14 strictly correlated electrons in a dome-shaped dot

In the continuous plane, 14 electrons have a density ρ ∝ (1 − r²/4)³ for r < 2. Pairs at distance d repel with w = 1/d. V is the least mean repulsion of any plan, a joint distribution of the 14 positions with density ρ.

Bounds on V are rounded outwards (lower ones down, upper ones up), and percentages come from the printed numbers unless stated otherwise.

A first bound uses only ∫r²ρ = 14·0.8 = 11.2. As Σ_{i<j} d² = 14Σ|r_i|² − |Σr_i|², the mean d² of the 91 pairs is at most (2/13)·11.2 ≈ 1.72, and since w is falling and convex in d², V is at least 91 times w at that d²: V ≥ 69.3.

Upper bounds. The mean number N(r) within r is 1, 2, … at r = 0.271, 0.389, 0.484, 0.568, 0.647, 0.723, 0.798, 0.874, 0.953, 1.04, 1.13, 1.24, 1.39. Cut ρ into 2800 thin annuli of equal weight, deal them into 200 equally likely configurations, optimize each one's angles and rotate it at random. Placing electrons at N(r) = t, 1 + t, 2 + t, … for 0 < t < 1 gives V ≤ 91.577, the zigzag t, 2 − t, 2 + t, 4 − t, 4 + t, … gives 91.385, and annealing the deal gives 91.331 (11 s).

Lower bounds. Suppose w ≥ g = u(r) + u(r′) + Σ_{l≤L} K_l(r, r′) cos lθ at all radii and mutual angles θ, where each kernel K_l is positive semidefinite. Summed over all pairs and self-pairs, its term is a sum of squared multipole moments, which average at least those of ρ (zero for l > 0). So V ≥ 13∫ρu + ½∬ρρK₀ − ½Σ∫ρK_l(r, r). A semidefinite program finds g in 20 radial splines, and interval arithmetic checks it everywhere, lowering it slightly where needed. Gaps to the best plan are relative to its repulsion:
L | unknowns | V ≥ | gap | time | g at r = r′ = 0.8
0 | 210 | 63.082 | 31% | 6 s | 0.625
1 | 420 | 80.634 | 12% | 9 s | 0.881 + 0.382 cos θ
2 | 630 | 87.108 | 4.6% | 8 s | 1.030 + 0.592 cos θ + 0.187 cos 2θ
3 | 840 | 89.738 | 1.7% | 9 s | 1.131 + 0.745 cos θ + 0.307 cos 2θ + 0.103 cos 3θ
4 | 1050 | 90.785 | 0.60% | 9 s | 1.196 + 0.846 cos θ + 0.386 cos 2θ + 0.165 cos 3θ + 0.054 cos 4θ
6 | 1470 | 91.248 | 0.091% | 15 s | 1.262 + 0.953 cos θ + 0.476 cos 2θ + 0.236 cos 3θ + 0.107 cos 4θ + 0.041 cos 5θ + 0.010 cos 6θ
8 | 1890 | 91.253 | 0.085% | 20 s | 1.266 + 0.959 cos θ + 0.481 cos 2θ + 0.241 cos 3θ + 0.112 cos 4θ + 0.044 cos 5θ + 0.012 cos 6θ + 0.001 cos 7θ
Terms of g under 0.0005 in size are left out.

So 91.253 ≤ V ≤ 91.331. What follows is uncertified. In the best plan, multipole fluctuations account for 5% of the unrounded gap (l = 0), 7% (l = 1), 9% (l = 2), 5% (l = 3), 5% (l = 4) and 3% (l = 5). The rest is any other l, w − g on the plan's pairs, and discretization.

The bound's derivative approximates the Kantorovich potential v = δV/δρ; a trap −v would balance the repulsion. The last three columns are averages over the best plan, for an electron at r and for the count within r:
r | N(r) | ρ | v − v(1.6) | r² × outward force | distance to nearest neighbour | count's variance
0.12 | 0.20 | 4.4 | 10.8 | 0.03 | 0.48 | 0.2
0.21 | 0.61 | 4.3 | 10.6 | 0.17 | 0.48 | 0.2
0.39 | 2.01 | 4.0 | 9.64 | 0.98 | 0.49 | 0.6
0.52 | 3.42 | 3.6 | 8.71 | 2.10 | 0.52 | 0.3
0.64 | 4.91 | 3.2 | 7.70 | 3.65 | 0.54 | 0.7
0.74 | 6.23 | 2.9 | 6.78 | 5.19 | 0.55 | 0.5
0.85 | 7.69 | 2.5 | 5.72 | 7.17 | 0.58 | 0.7
0.96 | 9.09 | 2.0 | 4.66 | 8.70 | 0.62 | 1.1
1.1 | 10.69 | 1.5 | 3.39 | 10.36 | 0.66 | 0.4
1.2 | 11.65 | 1.2 | 2.56 | 11.35 | 0.71 | 0.5
1.5 | 13.49 | 0.37 | 0.539 | 12.76 | 0.86 | 0.6
1.6 | 13.76 | 0.21 | 0 | 13.05 | 0.93 | 0.3

How closely the rounded series for g follow w at r = r′ = 0.8 (rounded and not yet lowered, they can slightly exceed it):
θ | w | L = 1 | L = 2 | L = 4 | L = 8
15° | 4.788 | 1.250 | 1.764 | 2.491 | 2.846
30° | 2.415 | 1.212 | 1.636 | 2.095 | 2.230
45° | 1.633 | 1.151 | 1.449 | 1.624 | 1.631
60° | 1.250 | 1.072 | 1.233 | 1.234 | 1.243
75° | 1.027 | 0.980 | 1.021 | 0.991 | 1.025
90° | 0.884 | 0.881 | 0.843 | 0.864 | 0.885
105° | 0.788 | 0.782 | 0.715 | 0.786 | 0.786
120° | 0.722 | 0.690 | 0.641 | 0.718 | 0.721
150° | 0.647 | 0.550 | 0.611 | 0.629 | 0.647
180° | 0.625 | 0.499 | 0.625 | 0.625 | 0.626

Each program's dual is a relaxed pair distribution. In any plan 14 + 2⟨Σ_{i<j} cos lθ⟩ is a mean square, but these distributions need to keep it nonnegative only for l ≤ L:
l | L = 1 | L = 2 | L = 4 | L = 8 | plan
1 | 0.2 | 0.1 | 0.4 | 0.3 | 0.4
2 | −161 | 1.3 | 0.6 | 1.2 | 0.9
3 | 51 | −151 | 0.8 | 0.6 | 0.5
4 | 176 | 63 | 8 | 5 | 4
5 | −44 | 29 | −94 | 10 | 9
6 | −126 | 147 | 78 | 5 | 6